Partition function of an Ising spin glass on a random cubic graph

Spins σ = ±1 on sites a to j have H = −ΣJσσ′ over 15 bonds.
J = 1: ai, bd, bj, cj, eh, hi
J = −1: af, aj, bc, ce, de, dg, fg, fi, gh
Bound ln Z at kT = 2.

Bounds are rounded outwards (lower ones down, upper ones up), and the gaps between them come from the printed numbers.

As a trial state, keep only the tree af, ai, aj, bd, ce, cj, dg, eh, fg. Correlations multiply along it, with t = tanh(1/2) = 0.4621, so the other bonds' J⟨σσ⟩ are: bc via dgfaj, −t⁶; bj via dgfa, t⁵; de via gfajc, t⁶; fi via a, t²; gh via fajce, −t⁶; hi via ecja, t⁵. Gibbs–Bogoliubov adds (t² + 2t⁵ − t⁶)/T to 10 ln 2 + 9 ln cosh(1/2), so ln Z ≥ 8.135. Retuning the tree's correlations gives 8.203, with ai moving most, to 0.71.

If a random tree contains each bond with probability ρ, then H is the mean of tree models with couplings J/ρ, and convexity bounds ln Z from above. With the two trees
af, aj, bc, ce, dg, eh, fg, fi, gh
af, ai, bd, bj, cj, de, eh, gh, hi
equally likely, ln Z ≤ 10 ln 2 + 3 ln cosh(1/2) + 6 ln cosh(1) ≤ 9.895. Over all 1,463 spanning trees, ρ is the effective resistance: 112/209 on bc, fi; about 0.56 on af, ai, bj, cj; 120/209 on de, gh; about 0.63 on bd, ce, fg, hi; 85/133 on dg, eh; 5/7 on aj. The unrounded values give 9.762.

Any n sites can hold Σρ ≤ n − 1, and within that limit the best ρ evens out |J|/ρ. The densest part is the whole graph, with Σ|J| = 15 for nine tree bonds. So ln Z ≤ 10 ln 2 + 9 ln cosh(5/6) ≤ 9.751, whatever the signs.

Splitting Z by the relative signs of some spins merges them into one, which feels the sum of their fields. Each line bounds one branch's ln Z with its own best ρ, after any constant ΣJσσ′/T among the merged spins.
b = c: field d − e + 2j; −1/2 + 9 ln 2 + ln cosh(1) + 7 ln cosh(6/7) ≤ 8.4793
b = −c: field d + e; 1/2 + 9 ln 2 + 7 ln cosh(11/14) + ln cosh(1/2) ≤ 8.8278
b = c = d: field −2e − g + 2j; 8 ln 2 + 2 ln cosh(1) + 5 ln cosh(9/10) ≤ 8.212
b = c = −d: field g + 2j; −1 + 8 ln 2 + ln cosh(1) + 5 ln cosh(4/5) + ln cosh(1/2) ≤ 6.553
b = −c = d: field −g; 1 + 8 ln 2 + 4 ln cosh(3/4) + 3 ln cosh(1/2) ≤ 7.939
b = −c = −d: field 2e + g; 8 ln 2 + ln cosh(1) + 5 ln cosh(4/5) + ln cosh(1/2) ≤ 7.553
b = c = d = h: field −e − 2g + i + 2j; 7 ln 2 + 5 ln cosh(1) + ln cosh(1/2) ≤ 7.1411
b = c = d = −h: field −3e − i + 2j; 7 ln 2 + ln cosh(3/2) + ln cosh(1) + 3 ln cosh(5/6) + ln cosh(1/2) ≤ 7.2010
b = c = −d = h: field e + i + 2j; −1 + 7 ln 2 + ln cosh(1) + 3 ln cosh(5/6) + 2 ln cosh(1/2) ≤ 5.4657
b = c = −d = −h: field −e + 2g − i + 2j; −1 + 7 ln 2 + 5 ln cosh(1) + ln cosh(1/2) ≤ 6.1411
b = −c = d = h: field e − 2g + i; 1 + 7 ln 2 + ln cosh(1) + 3 ln cosh(5/6) + 2 ln cosh(1/2) ≤ 7.4657
b = −c = d = −h: field −e − i; 1 + 7 ln 2 + 2 ln cosh(3/4) + 4 ln cosh(1/2) ≤ 6.8491
b = −c = −d = h: field 3e + i; 7 ln 2 + ln cosh(3/2) + 2 ln cosh(3/4) + 3 ln cosh(1/2) ≤ 6.5844
b = −c = −d = −h: field e + 2g − i; 7 ln 2 + ln cosh(1) + 3 ln cosh(5/6) + 2 ln cosh(1/2) ≤ 6.4657
The table sums Z over these branches and those of further splits, giving each its own retuned tree for the lower bound. The spins are picked greedily for the upper bound, in an untimed search. Gaps are relative to ln Z − 10 ln 2, which by enumeration is 1.684.
spins merged | ln Z ≥ | ln Z ≤ | gap | time
bc | 8.335 | 9.362 | 61% | 0.1 s
bcd | 8.424 | 9.116 | 41% | 0.2 s
bcdh | 8.514 | 8.904 | 23% | 0.3 s
bcdhf | 8.594 | 8.731 | 8.1% | 0.4 s
bcdhfa | 8.615 | 8.616 | 0.059% | 0.06 s

Of two rings of 3 bonds, bcj is frustrated; of three rings of 4 bonds, all are frustrated. Enumeration gives the levels −11 (×2), −9 (×12), −7 (×44), −5 (×106), … and ln Z = 8.615. Bethe's choice ρ = 1 gives 8.733, which the bounds already show to be too high. At other temperatures, without branching, ln Z is bounded as follows.
T | tree ≥ | exact | reweighted ≤
8 | 7.00 | 7.05 | 7.13
4 | 7.22 | 7.39 | 7.70
1 | 12.20 | 12.56 | 16.01
1/2 | 22.76 | 22.80 | 30.71